Rydberg blockade on a king's graph with vacancies (19 atoms), at detuning Δ = 1

19 atoms sit on a square grid of spacing 1 (dots are empty):
  1  2  3  4  .  5
  .  6  .  7  8  9
 10 11 12 13  . 14
 15  . 16 17 18 19
A radius of 1.6 blockades 37 pairs. No such pair may be doubly excited. In units of half the Rabi frequency, H = −Σ σˣᵢ − Δk on the allowed configurations, where k counts excited atoms and Δ = 1. Bound the lowest energy E₀.

Bounds, including those on Hψ/ψ, ⟨k⟩ and the cliques' levels, are rounded outwards (lower ones down, upper ones up). Widths come from the printed bounds.

Keeping the blockade only inside the cliques {1,2,6}, {3,4,7}, {5,8,9}, {10,11,15}, {12,13,16,17}, {14,18,19} enlarges the space, which can only lower the energy. Each clique is then a superatom whose drive grows as √size, with lowest level −(1 + √(1 + 4×4))/2 > −2.562 and −(1 + √(1 + 4×3))/2 > −2.303, so E₀ ≥ −2.562 − 5×2.303 = −14.077.

Off-diagonal elements are ≤ 0, so E₀ ≥ min Hψ/ψ for any ψ > 0 (Barta). The N(k) configurations with k excitations leave at most F(k) atoms free to be excited. Take ψ = 0.76ᵏ. Then Hψ/ψ (last column) is lowest for an excited set that leaves the most free:
k | N | such a set | its free atoms | F | −k/0.76 − k − 0.76F ≥
0 | 1 | {} | {1…19} | 19 | −14.44
1 | 19 | {1} | {3,4,5,7…19} | 16 | −14.48
2 | 134 | {1,3} | {5,8…19} | 13 | −14.52
3 | 448 | {1,3,5} | {10…19} | 10 | −14.55
4 | 751 | {1,3,5,10} | {12,13,14,16,17,18,19} | 7 | −14.59
5 | 602 | {1,3,5,10,14} | {12,13,16,17} | 4 | −14.62
6 | 182 | {1,3,5,10,12,14} | {} | 0 | −13.9
So this ψ gives E₀ ≥ −14.62. From above, ψ = 0.8ᵏ weights the rows by N×0.64ᵏ ≈ 1, 12.2, 54.9, 117, 126, 64.6, 12.5. The unrounded weights give ⟨k⟩ ≥ 3.541, so E₀ ≤ −(1 + 2/0.8)⟨k⟩ ≤ −12.39.

Now let ψ be any function of k. Barta gives E₀ ≥ −14.52 if every ratio r(k) = ψ(k+1)/ψ(k) has F(k)r(k) ≤ 14.52 − k − k/r(k−1). Rounding each down:
  r(0) = 14.52/19 → 0.764
  r(1) = (14.52 − 1 − 1/0.764)/16 → 0.763
  r(2) = (14.52 − 2 − 2/0.763)/13 → 0.761
  r(3) = (14.52 − 3 − 3/0.761)/10 → 0.757
  r(4) = (14.52 − 4 − 4/0.757)/7 → 0.747
  r(5) = (14.52 − 5 − 5/0.747)/4 → 0.706
and finally 14.52 − 6 − 6/0.706 ≈ 0.021 ≥ 0. This is a tridiagonal eigenproblem with squared off-diagonals (k+1)F(k) = 19, 32, 39, 40, 35, 24. Rayleigh's upper bound replaces F(k) by its mean (k+1)N(k+1)/N(k), giving 19, 2²×134/19 ≈ 28.2, 3²×448/134 ≈ 30.1, 4²×751/448 ≈ 26.8, 5²×602/751 ≈ 20.0, 6²×182/602 ≈ 10.9.

Barta's and Rayleigh's bounds, each optimized separately, with parameters counted after symmetry and widths relative to the 6.8258 that driving provably gains below −6:
  ψ(k), from the two tridiagonal eigenvalues (6 parameters): [−14.5130, −12.4222], 31%
  a factor per excited atom (19 parameters, 0.2 s): [−14.0755, −12.7629], 19%
  × a function of k (24 parameters, 0.5 s): [−13.9169, −12.7673], 17%
  × a factor per free atom (39 parameters, 1 s): [−13.1377, −12.8213], 4.6%
  × pair factors at distance 2 in the blockade graph (84 parameters, 4 s): [−13.0536, −12.8224], 3.4%
  eigenvector (all 2137 configurations): [−12.8259, −12.8258]

Eigenvectors also give E₀ ≥ −11.9185 at Δ = 0.75 and −13.7934 at 1.25. By concavity in Δ, the ground state's ⟨k⟩ lies between 4(12.8258 − 11.9185) = 3.6292 and 4(13.7934 − 12.8258) = 3.8704.